Ground state of a quantum tree with seven Dirichlet ends

The wires are AB, BC, BE, CD, EF, EH, FG, GI, HJ, HK, JL, JM, KN, CO, FO, GO, HO, IO, IO, KO of length 1. On each, the Hamiltonian is −d²/dx². At an end marked O, ψ = 0. At the vertices A to N, ψ is continuous and its outgoing slopes add up to zero. Bound the lowest level λ₁.

Bounds are rounded outwards (lower ones down, upper ones up), and the tabulated energies are rounded up. Gaps come from the printed bounds.

The total length is 20, and cutting AB, CD, HJ, JL, JM or KN would isolate a part from O, so rearrangement onto an interval with one free end gives λ₁ ≥ π²/1600 ≥ 0.00616.

The torsion function w solves −w″ = 1. Its vertex values, named after the vertices, obey Σ(own − neighbour's)/ℓ = Σℓ/2, summed over a vertex's wires, of lengths ℓ:

2A − 2B = 1
−2A + 6B − 2C − 2E = 3
−2B + 6C − 2D = 3
−2C + 2D = 1
−2B + 6E − 2F − 2H = 3
−2E + 6F − 2G = 3
−2F + 6G − 2I = 3
−E + 4H − J − K = 2
−2G + 6I = 3
−2H + 6J − 2L − 2M = 3
−2H + 6K − 2N = 3
−2J + 2L = 1
−2J + 2M = 1
−2K + 2N = 1

So (A, B, C, D, E, F, G, H, I, J, K, L, M, N) = (1733, 1570, 1111, 1274, 1377, 804, 546, 1268, 345, 2083, 960, 2246, 2246, 1123)/326.

wire | ℓ | w, with x from the first end | maximum | ∫w | ∫w²
AB | 1 | 1733/326 − x²/2 | 5.316 at A | 5.1493 | 26.54
BC | 1 | 785/163 − 148x/163 − x²/2 | 4.816 at B | 4.1953 | 17.77
BE | 1 | 785/163 − 15x/163 − x²/2 | 4.816 at B | 4.6033 | 21.22
CD | 1 | 1111/326 + x − x²/2 | 3.908 at D | 3.7413 | 14.02
EF | 1 | 1377/326 − 205x/163 − x²/2 | 4.224 at E | 3.4284 | 12.01
EH | 1 | 1377/326 + 27x/163 − x²/2 | 4.238 at x = 27/163 | 4.1401 | 17.15
FG | 1 | 402/163 − 95x/326 − x²/2 | 2.466 at F | 2.1539 | 4.69
GI | 1 | 273/163 − 19x/163 − x²/2 | 1.675 at G | 1.4499 | 2.14
HJ | 1 | 634/163 + 3x − x²/2 | 6.390 at J | 5.2229 | 27.80
HK | 1 | 634/163 − 145x/326 − x²/2 | 3.890 at H | 3.5005 | 12.33
JL | 1 | 2083/326 + x − x²/2 | 6.890 at L | 6.7229 | 45.22
JM | 1 | 2083/326 + x − x²/2 | 6.890 at M | 6.7229 | 45.22
KN | 1 | 480/163 + x − x²/2 | 3.445 at N | 3.2781 | 10.77
CO | 1 | 1111/326 − 474x/163 − x²/2 | 3.408 at C | 1.7873 | 4.16
FO | 1 | 402/163 − 641x/326 − x²/2 | 2.466 at F | 1.3165 | 2.24
GO | 1 | 273/163 − 383x/326 − x²/2 | 1.675 at G | 0.9208 | 1.08
HO | 1 | 634/163 − 1105x/326 − x²/2 | 3.890 at H | 2.0281 | 5.38
IO | 1 | 345/326 − 91x/163 − x²/2 | 1.058 at I | 0.6125 | 0.47
IO | 1 | 345/326 − 91x/163 − x²/2 | 1.058 at I | 0.6125 | 0.47
KO | 1 | 480/163 − 797x/326 − x²/2 | 2.945 at K | 1.5557 | 3.14

For a positive function, the least value of −w″/w is a lower bound (Barta), so λ₁ ≥ 1/max w ≥ 0.1451. As a trial state, w gives λ₁ ≤ ∫w/∫w² ≈ 63.142/273.82, at most 0.2306.

Grounding one more vertex (ψ = 0 there) gives a lowest level of at most λ₂. The new torsion function peaks at 6.422 for A, 6.021 for B, 6.493 for C, 6.696 for D, 26/5 for E, 185/29 for F, 27/4 for G, 3.988 for H, 6.856 for I, 4.586 for J, 97/17 for K, 4.843 for L, 4.843 for M and 6.357 for N. With H grounded it has A = 327/82, B = 143/41, C = 225/82, D = 133/41, E = 183/82, F = 70/41, G = 57/41, I = 79/82, J = 5/2, K = 1, L = 3, M = 3, N = 3/2 and peaks at A, so Barta gives λ₂ ≥ 0.250.

With more digits, the energy of w is 63.1421/273.822 ≈ 0.230595, and its variance is 20/273.822 − 0.230595² ≈ 0.01987. Temple's bound is 0.230595 − 0.01987/(0.25 − 0.230595), which leaves nothing. Each further step solves −v″ = w and replaces w by v. The table gives its energy and variance, and Temple's bound both with λ₂ ≥ 0.25 and with λ₂ ≥ 0.356, which an exact count of levels proves.

step | upper | variance | lower, with 0.25 | with 0.356 | smaller gap/upper | time so far
1 | 0.2306 | 0.01987 | no bound | 0.0721 | 69% | <1 ms
2 | 0.2110 | 0.0010154 | 0.1849 | 0.2039 | 3.4% | 3 ms
3 | 0.2079 | 0.000215 | 0.2027 | 0.2064 | 0.72% | 7 ms
4 | 0.20700 | 6.6×10⁻⁵ | 0.20546 | 0.20655 | 0.22% | 10 ms

With the bound on λ₂ at 1.72 times the last energy, this converges slowly. On a wire of length ℓ, a solution of energy k² is fixed by its end values, which allows an exact count. The number of levels below k² is Σ⌊kℓ/π⌋ plus the number of negative Gaussian pivots of the vertex matrix with diagonal Σ cot kℓ and off-diagonals −1/sin kℓ.

Here every kℓ is below π, so only the pivots count.

k | pivots, A to N | count
0.4544 | 2.05, 3.61, 4.70, 0.943, 3.75, 4.76, 5.05, 6.31, 5.10, 5.32, 5.19, 1.05, 0.091, 0.0071 | 0
0.4545 | 2.05, 3.60, 4.70, 0.943, 3.74, 4.75, 5.05, 6.31, 5.10, 5.32, 5.19, 1.05, 0.090, −0.00046 | 1

The count alone gives 0.206479 ≤ λ₁ ≤ 0.206571. The iteration's best lower bound is sharper, so in all 0.20655 ≤ λ₁ ≤ 0.206571.